Frustrating spins 1/2 on a pair of 5-rings joined through a linking site

All 11 sites have spin s = 1/2. H = Σ J Sᵢ·Sⱼ over 12 bonds:
J = 1 on 1–2, 1–5, 1–11, 6–7, 6–10, 6–11
J = −1 on 2–3, 4–5, 7–8, 9–10
J = x on 3–4, 8–9
As x rises from 0, bound the first point x* at which the ground state's total spin changes.

Bounds are rounded outwards (lower ones down, upper ones up), and the intercepts and slopes of the states' lines are rounded up. Percentages come from the printed bounds.

Write H = A + xB. For x ≤ 0, Lieb–Mattis applies to the sublattices {1,6} and {2,3,4,5,7…11}, of spins 2×1/2 = 1 and 9×1/2 = 9/2, so S = 7/2. Let E be the lowest energy with S = 7/2, and F that of the other 5 sectors. Certified diagonalization (<0.1 s) gives, at x = 0:
S | multiplets | energy ≥ | slope ⟨B⟩ ≤
1/2 | 132 | −3.069 | 0.500
3/2 | 165 | −3.161 | 0.500
5/2 | 110 | −3.247 | 0.500
7/2 | 44 | −3.328 | 0.500
9/2 | 10 | −1.669 | 0.501
11/2 | 1 | 0.499 | 0.501

Split B into solvable pieces:
  S₃·S₄ ≥ −(1/2)×(1/2 + 1) = −0.75; likewise S₈·S₉
So B ≥ −2×0.75 = −1.5. By Weyl, F ≥ −3.247 − 1.5x while E's state at x = 0 gives E ≤ −3.327 + 0.5x, so x* ≥ 0.08/2 ≥ 0.0400.

E and F are concave, so they lie above their chords and below their states' lines ⟨A⟩ + x⟨B⟩. The spin holds while one of E's lines is under F's chords, and has changed once one of F's lines is under E's chords. A coarse scan first finds the spin changed at x = 0.5, so start there.
x = 0.5: E ≥ −3.078 with line −3.327 + 0.5x, and F ≥ −3.546 (S = 3/2) with line −2.904 − 1.282x.
  −3.327 + 0.5x minus F's chord is −0.08 at 0 and 0.469 at 0.5, so x* ≥ 0.5×0.08/0.549 ≥ 0.072.
  −2.904 − 1.282x minus E's chord is 0.424 at 0 and −0.467 at 0.5, so x* ≤ 0.5×0.424/0.891 ≤ 0.24.
x = 0.2: E ≥ −3.228 with line −3.327 + 0.5x, and F ≥ −3.2 (S = 5/2) with line −3.13 − 0.343x.
  [0, 0.2] is safe: at worst, at 0.2, −3.227 < −3.200.
  −3.327 + 0.5x minus F's chord is −0.027 at 0.2 and 0.469 at 0.5, so x* ≥ 0.2 + 0.3×0.027/0.496 ≥ 0.216.
  −3.13 − 0.343x minus E's chord is 0.0294 at 0.2 and −0.2235 at 0.5, so x* ≤ 0.2 + 0.3×0.0294/0.2529 ≤ 0.235.
x = 0.24: E ≥ −3.2073 with line −3.3272 + 0.5x, and F ≥ −3.2219 (S = 3/2) with line −2.9333 − 1.2021x.
  −3.3272 + 0.5x minus F's chord is −0.0272 at 0.2 and 0.0147 at 0.24, so x* ≥ 0.2 + 0.04×0.0272/0.0419 ≥ 0.2259.
  −2.9333 − 1.2021x minus E's chord is 0.05428 at 0.2 and −0.014504 at 0.24, so x* ≤ 0.2 + 0.04×0.05428/0.068784 ≤ 0.2316.
x = 0.23: E ≥ −3.2123 with line −3.3272 + 0.5x, and F ≥ −3.2101 (S = 5/2) with line −3.1295 − 0.35x.
  [0.2, 0.23] is safe: at worst, at 0.23, −3.212 < −3.211.
  −3.3272 + 0.5x minus F's chord is −0.0021 at 0.23 and 0.0147 at 0.24, so x* ≥ 0.23 + 0.01×0.0021/0.0168 ≥ 0.2312.
  −2.9333 − 1.2021x minus E's chord is 0.002517 at 0.23 and −0.014504 at 0.24, so x* ≤ 0.23 + 0.01×0.002517/0.017021 ≤ 0.2315.

So 0.2312 ≤ x* ≤ 0.2315. The width is 0.13% of the lower end, and Weyl's bound reached 17% of that end. Classical spins start to cant near 0.250. Further diagonalization finds a ground state with S = 3/2 at x = 0.232, 0.5, 1, 1.5, 2, 3, 5 and 10.